The 5pσ level of He⁺ beside an antiproton at R = 25 bohr

An electron in ℝ³ has H = −½Δ − 2/r_A + 1/r_B in atomic units, with A and B fixed 25 apart. In ξ = (r_A+r_B)/25 and η = (r_B−r_A)/25, 5pσ has axial angular momentum m = 0, 3 nodes in ξ and one node in η. We enclose the 5pσ eigenvalue E.

Bounds are rounded outwards (lower ones down, upper ones up). Gaps and percentages come from the printed numbers, unless stated otherwise.

At R = 0 the level is the 5p state of charge 1, at −1/50. At large R, 5pσ becomes A's n = 5 parabolic state with n₁ = 3, n₂ = 1, at −2/25.

With E = −(2/625)p², 2r_Ar_B(H−E) splits into
X = −∂(ξ²−1)∂ + p²(ξ²−1) − 25ξ on ξ > 1 and Y = −∂(1−η²)∂ + p²(1−η²) − 75η on |η| < 1.
Let α be X's fourth eigenvalue, and β Y's second. Both grow with p, and they cancel at the p of 5pσ. So any p and λ with α ≥ λ ≥ −β prove E ≥ −(2/625)p², and the reverse inequalities prove the reverse.

For a lower bound take p = 4.04 and λ = 34.2, and put ν = 25/2p = 625/202 and x = 8.08(ξ−1). Expand in Laguerre functions, f = e^(−x/2) Σ cₖLₖ(x). X is the diagonal 16.16(k+1/2) − ν(ν−1) − 25, plus D†D with D = x d/dx + x/2 − 423/202. D†D is a sum of squares that link neighbouring k. Dropping the squares that reach k ≥ 5 can only lower X − 34.2. It leaves a diagonal tail ≥ 23.2 and this form, exact in the proof and rounded here:
−57.60c₀² − 41.44c₁² − 25.28c₂² − 9.119c₃² + 7.041c₄² + (2.094c₀ + c₁)² + (1.094c₁ + 2c₂)² + (0.09406c₂ + 3c₃)² + (−0.9059c₃ + 4c₄)².
Gaussian elimination, here and below on the exact form, gives the pivots −53.2 (c₀), −39.2 (c₁), −21.1 (c₂), 0.705 (c₃), 4.42 (c₄). Each negative one counts an eigenvalue under λ, and with 3 negative pivots, α ≥ 34.2.

On series Σ (2l+1)uₗPₗ(η) of Legendre polynomials, Y + 34.2 has the form Σ [(2l+1)(l²+l−40.8)uₗ² + 75(l+1)(uₗ−uₗ₊₁)² + 16.3216(l+1)(l+2)(uₗ−uₗ₊₂)²/(2l+3)]. Dropping the squares that reach l ≥ 9 leaves a tail ≥ 49.2 and this symmetric 9×9 band matrix:
l | diagonal | to l+1 | to l+2 | pivot
0 | 45.08 | −75 | −10.88 | 45.1
1 | 128.2 | −150 | −19.59 | 3.41
2 | 239.9 | −225 | −27.98 | −8048
3 | 379.3 | −300 | −36.27 | 443
4 | 560.3 | −375 | −44.51 | 363
5 | 795.2 | −450 | −52.73 | 353
6 | 1096 | −525 | −60.93 | 385
7 | 1406 | −600 | – | 464
8 | 1191 | – | – | 140
With one negative pivot, β ≥ −34.2 and E ≥ −(2/625)(4.04)² ≥ −0.0523.

For an upper bound keep every square, but set the coefficients with k ≥ 5 or l ≥ 9 to zero, which can only raise α and β. At p = 3.99, λ = 33.5 and ν = 1250/399, X − 33.5 gives
−57.20c₀² − 41.24c₁² − 25.28c₂² − 9.322c₃² + 6.638c₄² + (2.133c₀ + c₁)² + (1.133c₁ + 2c₂)² + (0.1328c₂ + 3c₃)² + (−0.8672c₃ + 4c₄)² + (−1.867c₄)²,
with pivots −52.7 (c₀), −38.9 (c₁), −21.1 (c₂), 0.438 (c₃), −1.36 (c₄), so α < 33.5. Y + 33.5 gives Σ [(2l+1)(l²+l−41.5)uₗ² + 75(l+1)(uₗ−uₗ₊₁)² + 15.9201(l+1)(l+2)(uₗ−uₗ₊₂)²/(2l+3)]:
l | diagonal | to l+1 | to l+2 | pivot
0 | 44.11 | −75 | −10.61 | 44.1
1 | 125.6 | −150 | −19.10 | −1.91
2 | 235.4 | −225 | −27.29 | 15032
3 | 373.0 | −300 | −35.38 | 423
4 | 552.2 | −375 | −43.42 | 343
5 | 785.3 | −450 | −51.43 | 316
6 | 1084 | −525 | −59.44 | 287
7 | 1461 | −600 | – | 170
8 | 1928 | – | – | −1183
With 2 negative pivots, β < −33.5 and E < −0.0509.

Keeping N Laguerre and L Legendre terms, and tuning p, gives these bounds on E. The spreads are the distances between the two bounds on α, and on β, at the true p.
N | L | α spread | β spread | lower | upper | gap/(−E) | time
0 | 0 | – | – | −0.162 | none | – | 6 ms
5 | 3 | 0.07 | 80 | −0.105 | −0.014 | 177% | 8 ms
5 | 5 | 0.07 | 24 | −0.0689 | −0.0385 | 59% | 9 ms
5 | 7 | 0.07 | 6 | −0.0572 | −0.0491 | 16% | 9 ms
5 | 9 | 0.07 | 0.5 | −0.05188 | −0.05116 | 1.4% | 10 ms
6 | 11 | 0.005 | 0.01 | −0.051332 | −0.051313 | 0.037% | 9 ms
8 | 13 | 4×10⁻⁵ | 8×10⁻⁵ | −0.05131774 | −0.05131759 | 0.00029% | 10 ms
10 | 15 | 3×10⁻⁷ | 3×10⁻⁷ | −0.05131762462 | −0.05131762386 | 1.5×10⁻⁶% | 9 ms
The first row, with no squares, solves 14p + 12.5/p − 156.25/p² = 98. With long cuts but one whole group of squares omitted, the bound is −0.108 without 75(1−η) (110% too low), −0.0636 without D†D (24% too low) and −0.0603 without p²(1−η²) (18% too low).

Uncertified, the eigenfunctions of X and Y for 5pσ have ⟨ξ⟩ = 1.722, ⟨ξ²⟩ = 3.321, ⟨η⟩ = 0.784 and ⟨η²⟩ = 0.639. So ⟨1/r_A⟩ = (2/25)(1.722 + 0.784)/(3.321 − 0.639) = 0.0748, ⟨1/r_B⟩ = (2/25)(1.722 − 0.784)/(3.321 − 0.639) = 0.0280. Their unrounded values give ⟨−½Δ⟩ = 0.0702 and, by the virial theorem, dE/dR = −0.00075.

Changing B's charge at R = 25, cuts that reach a gap of 0.01% before rounding give:
Z_B | p | N | L | E
0 | 5.0 | 5 | 12 | [−0.080001, −0.079999]
−0.25 | 4.8 | 5 | 12 | [−0.072703, −0.072699]
−0.5 | 4.5 | 5 | 12 | [−0.065488, −0.065485]
−0.75 | 4.3 | 6 | 12 | [−0.058359, −0.058357]
−1 | 4.0 | 7 | 12 | [−0.051319, −0.051317]
−1.25 | 3.7 | 8 | 12 | [−0.044372, −0.044370]
−1.5 | 3.4 | 9 | 12 | [−0.037523, −0.037519]